Searching for the best lower bound from a fixed number of operators: one C–N π bond and one unpaired electron of CN at 1.14 Å

CN, with its nuclei 1.14 Å apart along z. We keep 3 electrons in 3 localized ROHF/cc-pVDZ orbitals of the doublet, and freeze the other 10. Filled in the mean field: 1 = π(C–N). Half filled: 2 = sp(C). Empty: 3 = π*(C–N).

Let a_p and b_p remove an up and a down electron from orbital p, and E_pq = a_p†a_q + b_p†b_q. Then H = Σ h_pq E_pq + ½ Σ (pq|rs) (E_pq E_rs − δ_qr E_ps) is defined by these rounded integrals, with h_pq = h_qp and (pq|rs) = (qp|rs) = (rs|pq). Any others are set to zero. That can drop small repulsion integrals, apart from their mean field, which we add to h. With that and the rounding, this H is only a model of the active space. Energies are in millihartree.
h11 = −1477, h22 = −1503, h33 = −1097, h13 = −51
(11|11) = 539, (11|22) = 431, (11|33) = 532, (22|22) = 654, (22|33) = 479, (33|33) = 557
(12|12) = 22, (13|13) = 153, (23|23) = 45
(11|13) = −39, (22|13) = 103, (33|13) = −22
(12|23) = 26

E₀ is the lowest energy of this finite-basis H for N↑ = 2 up and N↓ = 1 down electrons. Write u_p = a_p†a_p and d_p = b_p†b_p for the occupations. ⟨H⟩ is linear in the moments, the expectation values of normal-ordered products, which make up the reduced density matrices (RDMs). As H is real, we can take the state to be real, so that a product and its adjoint have the same moment. Minimizing ⟨H⟩ over all values of the moments that meet a chosen set of necessary conditions is a semidefinite program, and gives a lower bound (the variational 2-RDM method, or bootstrap).

The N-representability conditions that we impose are:
- Sum rules: ⟨(N↑ − 2)X⟩ = ⟨(N↓ − 1)X⟩ = 0, where X is 1, a_p†a_q or b_p†b_q.
- Box bounds: a product of occupations has a moment between 0 and 1, and any other moment is within ±0.5.
- ⟨A†A⟩ ≥ 0 for each single operator A that is a product of one or two creators or annihilators.
- The square O†O has ⟨O†O⟩ ≥ 0 for every real combination O of the operators in a chosen basis, so that their moment matrix ⟨A†B⟩ is positive semidefinite. It has a block for each way of changing N↑ and N↓: a†a (with b†b and 1), a†b, b†a, aa, ba, bb, a†a†, a†b†, b†b†, a, b, a† and b†. Complete blocks give the P (pair), Q (hole pair) and G (particle–hole) conditions.

This H is small enough to diagonalize, so we do that first. To make a trial state, we take the main kets of the exact lowest state, and optimize and round their amplitudes. This trial state, which we don't normalize, gives an upper bound. In its kets, pq creates the singlet pair a_p†b_q† + a_q†b_p†, pp creates a_p†b_p†, and a lone p creates a_p†.
ψ = 100|11 2⟩ − 18|33 2⟩ − 9|12 3⟩ − 4|13 2⟩
Its energy is U ≈ −3108.562, and its correlation energy, counted from its first ket, is 31. The orbitals hold 1.93, 1.00 and 0.07 electrons. By the gap we mean U minus the lower bound, and by a gain or loss a rise or fall of the lower bound. We also solve with complete blocks beforehand, and use that bound and E₀ to judge our progress and decide when to stop.

We start with an empty basis. The bound is then −3958.

We may add 11 operators, and want the smallest gap. We first choose them greedily. At each step we look for single operators or small groups that would rule out the current minimizer, and shortlist them, mainly by cheap estimates that use ψ. We try each candidate by solving again, and keep the one that raises the bound most per operator. Those that we show or work through are picked afterwards: the winner, and a sample that favours large gains and violations. Choices are made before rounding, and ties or very near ties are broken arbitrarily. Gains, losses and computed bounds follow from the rounded gaps, so a very small gain or loss shows as zero. Moments, matrix entries, weights and other diagnostics are each rounded from unrounded values, so they can disagree in the last digits, or show as zero when small. Numbers are computed in floating point unless they are called proved. Proved bounds are rounded outwards, and the windows between them come from the printed numbers, as do percentages. By the minimizer we mean the optimal moments, taken near their analytic centre if they aren't unique.

The dual solution is a certificate: it writes ⟨H⟩ as the bound plus nonnegative terms, such as weighted squares. A term's slack is its value in ψ, so the slacks add up to the gap and show where the bound, or ψ, falls short. In a tight certificate, an operator's square can therefore have a large weight only if the operator nearly annihilates ψ. A certificate's split into squares isn't unique, so squares that we quote in different places can come from different splits.

Step 1. The gap is 849. We try 22 candidates, and show 7.
Terms with most slack, taking at most one from each block: 306(0.5 + ⟨a1†b3†b1a3⟩) has 152; 253(0.5 + ⟨d2a1†a3⟩) has 126.
(a) The minimizer has ⟨a1†b3†b1a3⟩ = −0.5 (0.00 in ψ; coefficient 306 in ⟨H⟩, counting every term with this moment), ⟨d1⟩ = 1, ⟨d3⟩ = 0, ⟨u1d1⟩ = 1 and ⟨u3d3⟩ = 0. For O = a1†b1 − a3†b3,
⟨O†O⟩ = [⟨d1⟩ − ⟨u1d1⟩] + [⟨d3⟩ − ⟨u3d3⟩] + 2⟨a1†b3†b1a3⟩ = 0.00 + 0.00 − 1.00 = −1.00, against less than 0.01 in ψ.
Adding a1†b1 and a3†b3 would constrain ⟨a1†b3†b1a3⟩, whose box-bound term has slack 152. They gain 153.
(b) The minimizer has ⟨a1†b3†b1a3⟩ = −0.5 (0.00 in ψ; coefficient 306 in ⟨H⟩) and ⟨u2a1†a3⟩ = −0.5 (0.05 in ψ; coefficient 154 in ⟨H⟩). For A = a1†a3, B = b1†b3, C = u2 and D = d1,
⟨A†A⟩ = ⟨u3⟩ − ⟨u1u3⟩ = 0
⟨A†B⟩ = ⟨a1†b3†b1a3⟩ = −0.5, ⟨B†B⟩ = ⟨d3⟩ − ⟨d1d3⟩ = 0
⟨A†C⟩ = ⟨u2a1†a3⟩ = −0.5, ⟨B†C⟩ = ⟨u2b1†b3⟩ = −0.5, ⟨C†C⟩ = ⟨u2⟩ = 1
⟨A†D⟩ = ⟨d1a1†a3⟩ = 0.5, ⟨B†D⟩ = ⟨b1†b3⟩ = 0.25, ⟨C†D⟩ = ⟨u2d1⟩ = 1, ⟨D†D⟩ = ⟨d1⟩ = 1
So O = A + 0.9B + 0.8C − 0.7D has ⟨O†O⟩ = −3.4, against 0.10 in ψ.
Adding a1†a3, u2, d1 and b1†b3 would constrain ⟨a1†b3†b1a3⟩, ⟨u2b1†b3⟩, ⟨d1a1†a3⟩ and ⟨u2a1†a3⟩, whose box-bound terms have slack 152 + 70 + 14 + 2 = 238. They gain 345.
Gains from other candidates: a1†b2 and a3†b2 → 129; b1†a1 and b1†a3 → 8; b1†a1 and b3†a3 → 134; b2a1, b1a2, b3a2 and b2a3 → 309; a1†b3† and a3†b1† → 153.
We keep a1†a3, u2, d1 and b1†b3. To see why d1 and u2 go together, note that d1|11 2⟩ = u2|11 2⟩. So this ket of ψ is annihilated by d1 − u2. Its square averages to 0.033 in ψ, against 1.0 for d1 alone. The new certificate has u2 in the square of b1†b3 + 0.42 a1†a3 + 0.39 u2 − 0.35 d1, with weight 368, and its cross terms with u2 supply 118 of the coefficient 154 of ⟨u2a1†a3⟩ in ⟨H⟩.

Step 2. The gap is 504. We try 22 candidates.
Terms with most slack: 306(0.5 + ⟨a1†b1†b3a3⟩) has 100; 140(0.5 + ⟨d2a1†a3⟩) has 70.
The off-diagonal moments that lower the minimizer's energy most, relative to ψ, are ⟨d2a1†a3⟩ = −0.5 (0.00 in ψ; coefficient 206 in ⟨H⟩), ⟨a1†b1†b3a3⟩ = −0.5 (−0.17 in ψ; coefficient 306 in ⟨H⟩), ⟨a2†b3†b2a3⟩ = −0.5 (0.00 in ψ; coefficient 90 in ⟨H⟩) and ⟨a2†b2†b3a3⟩ = −0.5 (0.00 in ψ; coefficient 90 in ⟨H⟩).
As a check, we then solve for each operator not yet in block a†a, with these gains: the constant → 0; u1 → 17; a1†a2 → 0; a2†a1 → 0; a2†a3 → 0; a3†a1 → 89; a3†a2 → 0; u3 → 17; b1†b2 → 0; b2†b1 → 0; d2 → 125; b2†b3 → 0; b3†b1 → 95; b3†b2 → 0; d3 → 125.
The best of these is also the best of our candidates. We keep d3, which counts the down electrons in π*(C–N). The new certificate has d3 in the square of b1†b3 + 0.89 a1†a3 + 0.47 u2 − 0.46 d3 + …, with weight 304.

In tables, O combines the new operators, and perhaps some already in the basis, so that its square has a negative average at the minimizer.

Step 3. The gap is 379. We try 22 candidates, and show 10.
The minimizer has ⟨a2†b2†b3a3⟩ = −0.5 (0.00 in ψ; coefficient 90 in ⟨H⟩), ⟨d2⟩ = 0, ⟨d3⟩ = 0.00, ⟨u2d3⟩ = 0.00 and ⟨u3d2⟩ = 0. For O = a2†b3 − a3†b2,
⟨O†O⟩ = [⟨d3⟩ − ⟨u2d3⟩] + [⟨d2⟩ − ⟨u3d2⟩] + 2⟨a2†b2†b3a3⟩ = 0.00 + 0.00 − 1.00 = −1.00, against 0 in ψ.
Adding a2†b3 and a3†b2 would constrain ⟨a2†b2†b3a3⟩, whose box-bound term has slack 45. They gain 45.
Other candidates:
add | O | ⟨O†O⟩ | in ψ | gain
u1 | b1†b3 − 0.8 u1 + 0.6 u2 | −0.74 | 0.093 | 17
a3†a1 | b1†b3 + 0.4 a3†a1 | −0.24 | 0.048 | 97
u3 | u3 + b1†b3 | −1.0 | 0.06 | 17
b3†b1 | a1†a3 + 0.4 b3†b1 | −0.24 | 0.049 | 95
a1†b2, a2†b3 | a1†b2 − a2†b3 | −1.0 | 0 | 26
a1†b3, a3†b1 | a1†b3 − 0.4 a3†b1 | −0.24 | 0.046 | 101
a2†b1, a3†b2 | a2†b1 − a3†b2 | −1.0 | 0 | 26
b1a1, b2a2, b3a3 | b2a2 + b3a3 + 0.6 b1a1 | −1.8 | 0.17 | 166
a1†b1†, a2†b2†, a3†b3† | a1†b1† + a2†b2† + 0.6 a3†b3† | −1.8 | 0.17 | 146
We keep a3†a1, which moves an electron from π(C–N) to π*(C–N). Note that b1†b3|33 2⟩ = a3†a1|11 2⟩. These kets have amplitudes −18 and 100 in ψ, so they cancel in b1†b3 + 0.18 a3†a1. Its square averages to 0.0016 in ψ, against 0.033 for b1†b3 alone. The new certificate has a3†a1 in the square of b1†b3 + 0.37 a1†a3 + 0.36 a3†a1 + 0.34 u2 + …, with weight 423, and its cross terms with a3†a1 supply all of the coefficient 306 of ⟨a1†b1†b3a3⟩ in ⟨H⟩.

Step 4. The gap is 281.5. We try 22 candidates, and show 11.
(a) The minimizer has ⟨a2†b2†b3a3⟩ = −0.5 (0.00 in ψ; coefficient 90 in ⟨H⟩), ⟨a2†b2†b1a3⟩ = −0.5 (0.00 in ψ; coefficient 52 in ⟨H⟩), ⟨u3b1†b3⟩ = −0.5 (−0.01 in ψ; coefficient −44 in ⟨H⟩), ⟨u1d1⟩ = 0.86, ⟨u2d2⟩ = 0, ⟨u3d1⟩ = 0.00, ⟨u3d3⟩ = 0, ⟨d1a1†a3⟩ = 0.05, ⟨a1†b1†b2a2⟩ = −0.5 and ⟨a1†b1†b3a3⟩ = −0.36. For O = b2a2 + b3a3 + 0.9 b1a3 + 0.4 b1a1,
⟨O†O⟩ = ⟨u2d2⟩ + ⟨u3d3⟩ + 0.81⟨u3d1⟩ + 0.16⟨u1d1⟩ + 2⟨a2†b2†b3a3⟩ + 1.8⟨a2†b2†b1a3⟩ + 0.8⟨a1†b1†b2a2⟩ + 1.8⟨u3b1†b3⟩ + 0.8⟨a1†b1†b3a3⟩ + 0.72⟨d1a1†a3⟩ = 0.14 (diagonal) − 3.45 (cross terms) = −3.31, against 0.07 in ψ.
Adding b1a1, b2a2, b1a3 and b3a3 would constrain ⟨a2†b2†b3a3⟩, ⟨a2†b2†b1a3⟩, ⟨a1†b1†b2a2⟩ and ⟨u3b1†b3⟩, whose box-bound terms have slack 45 + 26 + 22 + 17 = 110. They gain 127.9.
(b) The minimizer has ⟨a2†b2†b1a3⟩ = −0.5 (0.00 in ψ; coefficient 52 in ⟨H⟩) and ⟨a2†b2†b3a3⟩ = −0.5 (0.00 in ψ; coefficient 90 in ⟨H⟩). For A = a2†b2†, B = a3†b1† and C = a3†b3†,
⟨A†A⟩ = 1 − ⟨u2⟩ − ⟨d2⟩ + ⟨u2d2⟩ = 0
⟨A†B⟩ = ⟨a2†b2†b1a3⟩ = −0.5, ⟨B†B⟩ = 1 − ⟨u3⟩ − ⟨d1⟩ + ⟨u3d1⟩ = 0.13
⟨A†C⟩ = ⟨a2†b2†b3a3⟩ = −0.5, ⟨B†C⟩ = −⟨b1†b3⟩ + ⟨u3b1†b3⟩ = −0.44, ⟨C†C⟩ = 1 − ⟨u3⟩ − ⟨d3⟩ + ⟨u3d3⟩ = 0.86
So O = A + 0.9B + 0.6C has ⟨O†O⟩ = −1.6, against 0.39 in ψ.
Adding a2†b2†, a3†b1† and a3†b3† would constrain ⟨a2†b2†b3a3⟩, ⟨a2†b2†b1a3⟩ and ⟨u3b1†b3⟩, whose box-bound terms have slack 45 + 26 + 17 = 88. They gain 71.0.
Gains from other candidates: u1 → 16.3; a2†a1, a2†a3, b1†b2 and b3†b2 → 119.0; a2†a3 and b3†b2 → 45.0; u3 → 16.3; b3†b1 → 28.1; a2†b3 and a3†b2 → 45.0; b1a1, b2a2 and b3a3 → 84.2; b2a2, b1a3 and b3a3 → 87.9; a1†b1†, a2†b2†, a3†b1† and a3†b3† → 117.6.
We keep b1a1, b2a2, b1a3 and b3a3. Note that b3a3|33 2⟩ = b1a1|11 2⟩. These kets have amplitudes −18 and 100 in ψ, so they cancel in b3a3 + 0.18 b1a1. Its square averages to 0 in ψ, against 0.031 for b3a3 alone. The new certificate has b1a1 in the square of b3a3 + 0.32 b1a1 + 0.31 b2a2 − 0.15 b1a3, with weight 222, and its cross terms with b1a1 supply 142 of the coefficient 306 of ⟨a1†b1†b3a3⟩ in ⟨H⟩.

Step 5. The gap is 153.6. We try 6 candidates, and show 3.
Terms with most slack: 90(0.5 + ⟨a2†b3†b2a3⟩) has 45; 52(0.5 + ⟨a1†b3†b2a2⟩) has 26.
Off the diagonal, the energy is lowered most by ⟨a2†b3†b2a3⟩ = −0.5 (0.00 in ψ; coefficient 90 in ⟨H⟩), ⟨a1†b3†b2a2⟩ = −0.5 (0.00 in ψ; coefficient 52 in ⟨H⟩), ⟨a1†b2†b3a2⟩ = −0.5 (−0.02 in ψ; coefficient 52 in ⟨H⟩) and ⟨a1†b2†b1a2⟩ = −0.5 (0.00 in ψ; coefficient 44 in ⟨H⟩).
The minimizer has ⟨a1†b3†b2a2⟩ = −0.5 (0.00 in ψ; coefficient 52 in ⟨H⟩), ⟨u1d3⟩ = 0.00 and ⟨u2d2⟩ = 0.12. For O = b3a1 + 0.9 b2a2,
⟨O†O⟩ = ⟨u1d3⟩ + 0.81⟨u2d2⟩ + 1.8⟨a1†b3†b2a2⟩ = 0.00 + 0.10 − 0.90 = −0.80, against 0.002 in ψ.
Adding b3a1 would constrain ⟨a1†b3†b2a2⟩, whose box-bound term has slack 26. It gains 27.9.
Other candidates:
add | O | ⟨O†O⟩ | in ψ | gain
u1 | b1†b3 + 0.5 u2 − 0.44 u1 + 0.2 a3†a1 | −0.012 | 0.013 | 0.3
b3†b1 | a1†a3 + 0.4 u2 − 0.4 d1 + 0.2 b3†b1 | −0.028 | 0.0061 | 6.8
We keep b3a1, which takes a pair from π(C–N) and π*(C–N). Since b3a1 takes an electron from the nearly empty π*(C–N), it nearly annihilates ψ, and its square averages to only 0.0015 there. The new certificate has b3a1 in the square of b1a3 − 0.6 b3a1 − 0.32 b3a3 − 0.31 b2a2 + …, with weight 138, and its cross terms with b3a1 supply all of the coefficient 52 of ⟨a1†b3†b2a2⟩ in ⟨H⟩.

With 11 operators added, the bound is −3234.3 and the gap is 125.7.

Later choices can make earlier ones redundant, so we next try swaps. We take out each of the added operators in turn, try up to 20 likely others in its place, and list the best of them. For up to seven rounds we make the best swap, unless it gains very little. After the first round, a table may show only the best swap and a random sample of the others.

Swap 1. The gap is 125.7.
Slack in each block or other part of the certificate, leaving out any that rounds to zero: box bounds 115, single operators 2, a†a 5, ba 4.
take out | gap without it | put in | gap then
a1†a3 | 219.2 | u3 | 171.3
u2 | 333 | u1 | 159.1
a3†a1 | 138.9 | b3†b1 | 126.1
d1 | 235.2 | d2 | 161.8
b1†b3 | 212.1 | b3†b1 | 163.6
d3 | 132.7 | b3†b1 | 121.5
b1a1 | 170.1 | b3†b1 | 140.5
b3a1 | 153.6 | b3†b1 | 146.8
b2a2 | 238.8 | b3†b1 | 235.7
b1a3 | 161.3 | b3†b1 | 146.7
b3a3 | 217.8 | b3†b1 | 181.1
Without d3, the minimizer has ⟨d1a1†a3⟩ = 0.09 (0.05 in ψ; coefficient −78 in ⟨H⟩) and ⟨d1⟩ = 0.89 (0.96 in ψ). For A = a1†a3, B = d1, C = u2 and D = b3†b1,
⟨A†A⟩ = ⟨u3⟩ − ⟨u1u3⟩ = 0.056
⟨A†B⟩ = ⟨d1a1†a3⟩ = 0.092, ⟨B†B⟩ = ⟨d1⟩ = 0.89
⟨A†C⟩ = ⟨u2a1†a3⟩ = 0.029, ⟨B†C⟩ = ⟨u2d1⟩ = 0.892, ⟨C†C⟩ = ⟨u2⟩ = 1
⟨A†D⟩ = ⟨a1†b1†b3a3⟩ = −0.202, ⟨B†D⟩ = 0, ⟨C†D⟩ = ⟨u2b1†b3⟩ = −0.14, ⟨D†D⟩ = ⟨d1⟩ − ⟨d1d3⟩ = 0.89
So O = A − 0.6B + 0.5C + 0.3D has ⟨O†O⟩ = −0.073, against 0.017 in ψ.
We swap d3 for b3†b1.

Swap 2. The gap is 121.5.
take out | gap without it | put in | gap then
u2 | 331 | u1 | 167.4
a3†a1 | 126.8 | 1 | 120.8
b3a1 | 271.5 | d3 | 146.8
b2a2 | 237.1 | u3 | 235.7
b1a3 | 147.2 | 1 | 146.0
b3a3 | 304 | d3 | 181.1
Without a3†a1, the minimizer has ⟨u2b1†b3⟩ = −0.105 (−0.05 in ψ; coefficient 206 in ⟨H⟩), ⟨u2⟩ = 1, ⟨d3⟩ = 0.031, ⟨d1d3⟩ = 0 and ⟨b1†b3⟩ = −0.059. For O = u2 + 0.9 b1†b3 − 0.9,
⟨O†O⟩ = ⟨u2⟩ + 0.81[⟨d3⟩ − ⟨d1d3⟩] + 0.81 + 1.8⟨u2b1†b3⟩ − 1.8⟨u2⟩ − 1.62⟨b1†b3⟩ = 1.000 + 0.025 + 0.810 − 0.189 − 1.800 + 0.096 = −0.058, against 0.034 in ψ.
We swap a3†a1 for the constant.

Swap 3. The gap is 120.8.
take out | gap without it | put in | gap then
1 | 126.8 | a3†a1 | 121.5
a1†a3 | 255.4 | a3†a1 | 219.0
u2 | 194.2 | u1 | 128.8
d1 | 226.9 | d2 | 122.3
b1†b3 | 132.6 | u1 | 126.1
b3†b1 | 144.3 | d2 | 132.3
b1a1 | 174.8 | a3†a1 | 145.9
b3a1 | 271.8 | d2 | 153.2
b2a2 | 237.2 | a3†a1 | 236.5
b1a3 | 149.8 | a3†a1 | 146.0
b3a3 | 323 | d2 | 204.0
These swaps would gain very little, if anything, so we stop.

A greedy search favours the blocks that it has already opened. So for each block that lacks more than 3 operators at the start, we also try filling it first, and using the others only once it stops gaining. In both stages we undo any last steps that gain little per operator. These are the operators picked, with the gap after each:
Block a†a first: a1†a3, u2, d1 and b1†b3 → 504; d3 → 379; a3†a1 → 281.5; a2†a1, a2†a3, b1†b2 and b3†b2 → 162.5; b2†b3 → 92.6.
Block a†b first: a2†b1 and a2†b3 → 689; a3†b2 → 618; a1†b2 → 441; a1†b1, a1†b3, a2†b2 and a3†b3 → 174.4; a3†b1 → 0.017.
Block b†a first: b1†a1 and b3†a3 → 715; b1†a3 and b2†a2 → 648; b3†a1 → 608; b2†a3 and b3†a2 → 568; b1†a2 → 543; b2†a1 → 520; a2†b1 and a2†b3 → 285.2.
Block ba first: b2a1, b1a2, b3a2 and b2a3 → 540; b3a1 and b1a3 → 389; b3a3 → 338; b1a1 → 168.4; b2a2 → 54.1; a1†b1 and a1†b3 → 10.05.
Block a†b† first: a2†b1† and a2†b3† → 689; a3†b2† → 627; a1†b1†, a1†b3† and a3†b1† → 450; a3†b3† → 346; a1†b2† → 209.2; a2†b2† → 94.0; a1†b3 and a3†b1 → 54.7.
We also try a beam search, with a tighter shortlist. It extends each basis by only its most promising candidates, and keeps the best four such bases of each size, counting those with equal gaps as one. It picks these, with the gap after each: a1†a3 and b1†b3 → 696; d2 → 567; a3†a1 → 470; a1†b2†, a2†b1†, a2†b3† and a3†b2† → 199.4; b2a2, b1a3 and b3a3 → 111.4.

We can also work downwards, by completing blocks and then repeatedly dropping the new operators that the certificate needs least, until few enough are left:
blocks completed | new operators | gap with them all | left after pruning | gap
a†a | 19 | 0.944 | 1, a1†a2, a1†a3, a2†a1, a2†a3, a3†a1, d1, b1†b3, b2†b1, b3†b1, d3 | 338
all | 79 | 0.017 | a1†b1, a1†b2, a1†b3, a2†b1, a2†b2, a2†b3, a3†b1, a3†b2, a3†b3, b1a1, b3a3 | 0.017

The best choice that we kept is a1†b1, a1†b2, a1†b3, a2†b1, a2†b2, a2†b3, a3†b1, a3†b2 and a3†b3, with a gap of 0.017 against the greedy 125.7. It has 0 operators in common with the greedy choice.

Completing every block, which gives all of P, Q and G, would leave a gap of 0.017. Adding the T1 and T2 conditions as well, ⟨O†O + OO†⟩ ≥ 0 for every cubic O, would leave 0.017.

For a proof in whole numbers, we take the conditions that we chose, and leave out operators or split blocks wherever that loses little. We then search for whole numbers near their sum-of-squares certificate for 10⟨H⟩, by lattice reduction and simulated annealing. Each Gram matrix Z below is given by its lower triangle. It is positive semidefinite, since in Gaussian elimination every pivot is positive, and so Σ Z_AB ⟨A†B⟩ ≥ 0.

a1†b3: 8816
a3†b3: −40 4516
a1†b1: 300 −1530 4286
a2†b2: −260 −450 −220 3206
a3†b1: −1530 130 130 −260 306
Pivots: 8816, 4516, 3758, 3118, 0.22

a2†b3: 9056
a1†b2: −260 5313
a2†b1: −1120 −220 5076
a3†b2: −450 −1290 −260 783
Pivots: 9056, 5306, 4925, 412

Sum rules: (N↑ − 2)(−8950 + 1770 u1 + 1540 a1†a3 + 2320 u2 + 2020 u3 + 5626 d1 − 180 b1†b3 + 5573 d2 + 10086 d3) + (N↓ − 1)(−13186 + 4050 u1 − 520 a1†a3 + 3760 u2 − 3011 d1 + 1540 b1†b3 − 2437 d2 − 2701 d3)
Subtract the averages of all these from 10⟨H⟩. For example, these coefficients of 10⟨H⟩ split as follows:
⟨a1†a3⟩: −1020 = −1020 (sum rules)
⟨b1†b3⟩: −1020 = −1380 (a†b) + 360 (sum rules)
⟨u1b1†b3⟩: −780 = −600 (a†b) − 180 (sum rules)
⟨u2a1†a3⟩: 1540 = 1540 (sum rules)
⟨d1a1†a3⟩: −780 = −260 (a†b) − 520 (sum rules)
⟨a1†b1†b3a3⟩: 3060 = 3060 (a†b)
⟨u2b1†b3⟩: 2060 = 2240 (a†b) − 180 (sum rules)
⟨a2†b1†b2a3⟩: 520 = 520 (a†b)
The remainder is −31086 + 413⟨u2d2⟩ + 9538⟨d1d2⟩ + 9502⟨d1d3⟩ + 9478⟨d2d3⟩, which by the box bounds is at least −31086.
So E₀ ≥ −31086/10. The computed bound was −3108.579, so this shorter proof gives up 0.021.

With the trial state, we have proved −3108.600 ≤ E₀ ≤ −3108.561, a window of 0.039, or 0.13% of ψ's correlation energy. Our earlier diagonalization gave E₀ ≈ −3108.579, so the lower bound is off by 0.021 and the upper by 0.018.